25 free fermions in a polyomino of 15 squares

· · · A · · ·
· · · B · · ·
· · C D E · ·
F G H I J K L
· · · M · · ·
· · N O · · ·

A to O are unit squares. Spinless fermions fill the lowest 25 levels λₙ of the continuum −∇² in their union, which has hard walls. Bound each level and the total energy. What would spin change?

Bounds are rounded outwards (lower ones down, upper ones up). Gaps and percentages come from the printed bounds.

With area 15, the Li–Yau bound on the sum is 2π×25²/15 ≥ 261.7. Cutting the region into rectangles, and freeing each side that isn't entirely wall, lowers every level. A rectangle's levels are π² times the sum of (half-waves/length)² along x and y:

piece | size | hard on | levels/π²
AB | 1×2 | left, right, top | 1 + (1/4)² = 17/16; 1 + (3/4)² = 25/16; too high: 1 + (5/4)² = 41/16
CH, EJ | 1×2 | bottom, top | 0 + (1/2)² = 1/4; 0 + 1 = 1; 1 + (1/2)² = 5/4; 1 + 1 = 2; 0 + (3/2)² = 9/4; too high: 1 + (3/2)² = 13/4
DI | 1×2 | no side | 0 + 0 = 0; 0 + (1/2)² = 1/4; 0 + 1 = 1; 1 + 0 = 1; 1 + (1/2)² = 5/4; 1 + 1 = 2; 0 + (3/2)² = 9/4; too high: 1 + (3/2)² = 13/4
FG | 2×1 | left, bottom, top | (1/4)² + 1 = 17/16; (3/4)² + 1 = 25/16; too high: (5/4)² + 1 = 41/16
KL | 2×1 | right, bottom, top | (1/4)² + 1 = 17/16; (3/4)² + 1 = 25/16; too high: (5/4)² + 1 = 41/16
M | 1×1 | left, right | 1 + 0 = 1; 1 + 1 = 2; too high: 2² + 0 = 4
NO | 2×1 | left, right, bottom | (1/2)² + (1/2)² = 1/2; 1 + (1/2)² = 5/4; too high: (1/2)² + (3/2)² = 5/2

Hard partitions raise every level:

piece | size | levels/π²
AB, MO | 1×2 | 1 + (1/2)² = 5/4; 1 + 1 = 2; 1 + (3/2)² = 13/4; too high: 2² + (1/2)² = 17/4
CDEHIJ | 3×2 | (1/3)² + (1/2)² = 13/36; (2/3)² + (1/2)² = 25/36; (1/3)² + 1 = 10/9; 1 + (1/2)² = 5/4; (2/3)² + 1 = 13/9; 1 + 1 = 2; (4/3)² + (1/2)² = 73/36; (1/3)² + (3/2)² = 85/36; (2/3)² + (3/2)² = 97/36; (4/3)² + 1 = 25/9; (5/3)² + (1/2)² = 109/36; 1 + (3/2)² = 13/4; too high: (5/3)² + 1 = 34/9
FG, KL | 2×1 | (1/2)² + 1 = 5/4; 1 + 1 = 2; (3/2)² + 1 = 13/4; too high: (1/2)² + 2² = 17/4
N | 1×1 | 1 + 1 = 2; too high: 1 + 2² = 5

Crouzeix–Raviart levels μₙ on triangles of diameter at most h give 1/λₙ ≤ 1/μₙ + (0.1893h)² (Liu). This proves λ₂₇ ≥ 33.7, which lets the Lehmann–Goerisch method turn 26 piecewise polynomial Ritz functions into lower bounds. Level by level, there are four lower bounds and two upper ones:

n | ≥ cut | ≥ enclosing 7×6 box | ≥ Liu | ≥ Lehmann | ≤ Ritz | ≤ partitioned
1 | 0 | 0.47 | 2.91 | 2.94290 | 2.94292 | 3.57
2 | 2.46 | 1.07 | 6.14 | 6.18453 | 6.18456 | 6.86
3 | 2.46 | 1.29 | 7.86 | 7.95912 | 7.95917 | 10.97
4 | 2.46 | 1.90 | 9.22 | 9.31359 | 9.31363 | 12.34
5 | 4.93 | 2.08 | 9.80 | 9.89329 | 9.89333 | 12.34
6 | 9.86 | 2.66 | 10.98 | 11.05109 | 11.05111 | 12.34
7 | 9.86 | 2.90 | 11.36 | 11.43829 | 11.43831 | 12.34
8 | 9.86 | 3.27 | 12.21 | 12.27791 | 12.27792 | 12.34
9 | 9.86 | 3.49 | 13.15 | 13.24497 | 13.24499 | 14.26
10 | 9.86 | 4.28 | 13.71 | 13.80876 | 13.80879 | 19.74
11 | 10.48 | 4.31 | 14.94 | 15.04367 | 15.04369 | 19.74
12 | 10.48 | 4.58 | 15.72 | 15.86234 | 15.86239 | 19.74
13 | 10.48 | 5.19 | 16.42 | 16.54683 | 16.54687 | 19.74
14 | 12.33 | 5.30 | 17.54 | 17.66337 | 17.66340 | 19.74
15 | 12.33 | 5.69 | 19.44 | 19.61893 | 19.61898 | 19.74
16 | 12.33 | 6.13 | 19.60 | 19.73920 | 19.73921 | 20.02
17 | 12.33 | 6.19 | 20.54 | 20.73685 | 20.73690 | 23.31
18 | 15.42 | 7.05 | 23.43 | 23.69341 | 23.69358 | 26.60
19 | 15.42 | 7.50 | 23.91 | 24.16281 | 24.16298 | 27.42
20 | 15.42 | 7.52 | 25.25 | 25.60878 | 25.60903 | 29.89
21 | 19.73 | 7.60 | 25.58 | 25.86007 | 25.86030 | 32.08
22 | 19.73 | 7.65 | 26.76 | 27.09615 | 27.09646 | 32.08
23 | 19.73 | 8.34 | 28.53 | 28.87512 | 28.87608 | 32.08
24 | 19.73 | 8.66 | 29.76 | 30.15690 | 30.15810 | 32.08
25 | 22.20 | 9.42 | 30.45 | 30.85287 | 30.85462 | 32.08

Below, bracketing sums the cut and partitioned columns, and the finer Liu row and the last row sum theirs. The other rows are separate runs. Rows with a polynomial degree use Lehmann–Goerisch and Ritz, on meshes that are plain or graded towards the re-entrant corners. Liu's totals are compared with the last upper bound.

method | size | total ≥ | total ≤ | gap/upper | time
bracketing | 8 and 6 pieces | 289 | 504 | 43% | –
Liu, h = 0.35 | 664 edges | 385.1 | – | 12% | 0.1 s
Liu, h = 0.088 | 11296 edges | 435.2 | – | 1.0% | 2.3 s
degree 2 | 185 functions | no bound, as Ritz value 26 is 34.59 | 461.9 | – | 20 ms
degree 3 | 457 functions | 431.3 | 441.3 | 2.3% | 70 ms
degree 3, graded | 1171 functions | 436.3 | 440.3 | 0.91% | 0.1 s
degree 5, graded | 5421 functions | 439.6317 | 439.6374 | 0.0013% | 0.7 s

With spin ½, the 25 particles can share orbitals.

up, down | lower | upper | share of the polarized energy
24, 1 | 411.72 | 411.73 | 94%
23, 2 | 387.74 | 387.76 | 88%
22, 3 | 366.83 | 366.84 | 83%
21, 4 | 349.05 | 349.06 | 79%
20, 5 | 333.08 | 333.09 | 76%
19, 6 | 318.52 | 318.53 | 72%
18, 7 | 305.80 | 305.81 | 70%
17, 8 | 294.38 | 294.39 | 67%
16, 9 | 286.89 | 286.90 | 65%
15, 10 | 280.96 | 280.97 | 64%
14, 11 | 276.38 | 276.39 | 63%
13, 12 | 274.58 | 274.59 | 62%